Ising model on the lattice of corner-sharing octahedra, with J₁, J₂ and J₄

The infinite lattice of corner-sharing octahedra consists of the integer points (x, y, z) with exactly one odd coordinate, with metric R² = x² + y² + z². Each site has a spin σ = ±1, and H = Σ J σᵢσⱼ, counting each pair once, with couplings labelled by symmetry class.

class | R² | example | pairs per site
1 | 2 | (1,0,0) to (0,1,0) | 4
2 | 4 | (0,1,0) to (2,1,0), ends share 2 class-1 neighbours | 2
4 | 8 | (−1,0,0) to (1,2,0), a site at its midpoint | 4

Bound the ground-state energy per site, E₀, for (J₁, J₂, J₄) = (4, 1, 1), (3, −2, 1), (3, 1, −1), (6, −1, 1) and (6, 3, −1).

With spatial averages C = ⟨σᵢσⱼ⟩, the energy per site is E = 4J₁C₁ + 2J₂C₂ + 4J₄C₄. An inequality that holds in every state of a small cluster can be averaged over all the cluster's symmetry images. That makes it a linear constraint on these moments in any configuration, periodic or not. Below, a, b, c, … are the values on a cluster's sites, in order, and brackets give the classes of their pairs. Each step adds a constraint that the last optimum violates, and minimizes E again. The steps were picked from a wider search, with the final certificate known.

For (4, 1, 1), E = 16C₁ + 2C₂ + 4C₄. Term by term, E ≥ −22 at the moments (C₁, C₂, C₄) = (−1, −1, −1).
On the equilateral triangle a (1,0,0), b (0,1,0), c (0,0,1) [all pairs in class 1], ⟨(a+b+c)²⟩ = 3 + 6C₁ ≥ 1, as the sum is odd, so L₁ = 1 + 3C₁ ≥ 0. It was −2 at the last optimum; now linear programming gives E ≥ −34/3 at (−1/3, −1, −1).
On the straight row a (0,−1,0), b (1,0,0), c (2,1,0) [ab, bc in class 1; ac in 4], (a+b+c)² ≥ 1 gives L₂ = 1 + 2C₁ + C₄ ≥ 0. It was −2/3; now E ≥ −26/3 at (−1/3, −1, −1/3).
On (1,0,0), (0,1,0), (2,1,0) [ab, ac in 1; bc in 2], (a+b+c)² ≥ 1 gives L₃ = 1 + 2C₁ + C₂ ≥ 0. It was −2/3; now E ≥ −22/3 at (−1/3, −1/3, −1/3).
The certificate is E + 22/3 = (4/3)L₁ + 4L₂ + 2L₃, in which no term is negative. From above, a search of periodic cells suggests σ = −1 only at (0,1,0), (1,2,0), (0,3,0), (0,0,1), (1,2,2), (0,0,3), with periods (2,0,2), (2,0,−2), (0,4,0) (12-site cell). Per cell 32 of 48, 16 of 24 and 32 of 48 pairs are antiparallel, which matches the optimum, so E₀ = −22/3.
Relative to the ordering energy (a uniformly random configuration’s energy minus this one’s), 22/3, the gap went 200%, 55%, 18%, 0, and dropping one constraint reopens it to 36% (L₁), 36% (L₂) or 18% (L₃). For general couplings the multipliers are (4J₁ − 4J₂ − 8J₄)/3 on L₁, 4J₄ on L₂ and 2J₂ on L₃. Varying J₂ alone, the proof holds for 0 ≤ J₂ ≤ 2. Below 0 the structure is beaten by σ = −1 only where 2x + z ≡ 0, 1 mod 4 (6-site cell), with moments (−1/3, 1/3, −1/3). Above 2 it is beaten by σ = −1 only at (1,0,0), (3,0,0), (0,1,0), (0,3,0), (0,0,1), (0,0,3), with periods (2,2,2), (2,−2,2), (−2,2,2) (12-site cell), with moments (0, −1, −1).

For (3, −2, 1), E = 12C₁ − 4C₂ + 4C₄. With L₁ to L₃, E ≥ −28/3 at (−1/3, 1, −1/3).
On a (0,0,−1), b (2,−1,0), c (1,0,0), d (0,1,0), e (2,1,0), f (0,0,1) [ac, ad, bc, cd, ce, cf, df in 1; de in 2; af, be in a further class 2′, with R² = 4; ab, ae, bf, ef in a further class 3, with R² = 6; bd in 4], ⟨(a+b+c+2d−e+f)²⟩ = 9 + 16C₁ − 4C₂ + 4C₄ ≥ 1, so L₄ = 2 + 4C₁ − C₂ + C₄ ≥ 0. It was −2/3; now E ≥ −8 at (0, 1, −1).
The certificate is E + 8 = 2L₂ + 2L₄ + 2(1 − C₂). Take σ = −1 only at (1,0,0), (0,1,0), (2,1,0), (1,2,0), (0,0,1), (2,0,1), (0,2,1), (2,2,1), (1,0,2), (0,1,2), (2,1,2), (1,2,2), with periods (4,0,0), (0,4,0), (0,0,4) (24-site cell). Per cell 48 of 96, 0 of 48 and 96 of 96 pairs are antiparallel, which matches the optimum, so E₀ = −8.
Relative to the ordering energy, 8, the gap went 17%, 0, and dropping one constraint reopens it to 17% (L₄). Dropping just L₂ costs nothing. The simpler choice of σ = −1 only at (0,1,0), (0,0,1), (0,1,2), with periods (2,0,0), (0,2,0), (0,0,4) (6-site cell) has moments (−1/3, 1, 1/3), so the certificate's nonzero term is L₂ = 2/3, and it lies 2·(2/3) = 4/3 above the lower bound.

For (3, 1, −1), E = 12C₁ + 2C₂ − 4C₄. With L₁ to L₄, E ≥ −26/3 at (−1/3, −1/3, 1).
On the sites of L₄, ⟨(a−b+c+2d+e+f)²⟩ = 9 + 16C₁ + 4C₂ − 4C₄ ≥ 1, so L₅ = 2 + 4C₁ + C₂ − C₄ ≥ 0. It was −2/3; now E ≥ −22/3 at (−1/3, 1/3, 1).
The certificate is E + 22/3 = (4/3)L₁ + 2L₅ + 2(1 − C₄). Take σ = −1 only at (1,0,0), (0,0,1), (0,0,3), with periods (2,2,0), (2,0,2), (0,2,2) (6-site cell). Per cell 16 of 24, 4 of 12 and 0 of 24 pairs are antiparallel, which matches the optimum, so E₀ = −22/3.
Relative to the ordering energy, 22/3, the gap went 18%, 0, and dropping one constraint reopens it to 9.1% (L₁) or 18% (L₅). As C₂ = 1/3 − (4/3)L₁ + L₅ − (1 − C₄), any configuration within ε of E₀ has 1/3 − ε ≤ C₂ ≤ 1/3 + (1/2)ε.

For (6, −1, 1), E = 24C₁ − 2C₂ + 4C₄. With L₁ to L₅, E ≥ −10 at (−1/3, 1/3, −1/3).
The certificate is E + 10 = 4L₁ + 2L₂ + 2L₄. Take σ = −1 only where 2x + z ≡ 0, 1 mod 4 (6-site cell). Per cell 16 of 24, 4 of 12 and 16 of 24 pairs are antiparallel, which matches the optimum, so E₀ = −10.
Relative to the ordering energy, 10, dropping one constraint reopens the gap to 20% (L₁), 13% (L₂) or 13% (L₄). For general couplings the multipliers are (4J₁ + 4J₂ − 8J₄)/3 on L₁, 2J₂ + 4J₄ on L₂ and −2J₂ on L₄. Varying J₂ alone, the proof holds for −2 ≤ J₂ ≤ 0. Below −2 the structure is beaten by σ = −1 only at (0,1,0), (0,0,1), (0,1,2), with periods (2,0,0), (0,2,0), (0,0,4) (6-site cell), with moments (−1/3, 1, 1/3). Above 0 it is beaten by σ = −1 only at (0,1,0), (1,2,0), (0,3,0), (0,0,1), (1,2,2), (0,0,3), with periods (2,0,2), (2,0,−2), (0,4,0) (12-site cell), with moments (−1/3, −1/3, −1/3).

For (6, 3, −1), E = 24C₁ + 6C₂ − 4C₄. With L₁ to L₅, E ≥ −34/3 at (−1/3, −1/3, 1/3).
The certificate is E + 34/3 = (4/3)L₁ + 2L₃ + 4L₅. Take σ = −1 only at (0,1,0), (1,2,0), (0,0,1), (1,2,2), (0,3,2), (0,0,3), with periods (2,0,2), (2,0,−2), (0,4,0) (12-site cell). Per cell 32 of 48, 16 of 24 and 16 of 48 pairs are antiparallel, which matches the optimum, so E₀ = −34/3.
Relative to the ordering energy, 34/3, dropping one constraint reopens the gap to 5.9% (L₁), 12% (L₃) or 24% (L₅). The simpler choice of σ = −1 only at (1,0,0), (0,0,1), (0,0,3), with periods (2,2,0), (2,0,2), (0,2,2) (6-site cell) has moments (−1/3, 1/3, 1), so the certificate's nonzero term is L₃ = 2/3, and it lies 2·(2/3) = 4/3 above the lower bound.

The searches whose results were kept took 0.8 s.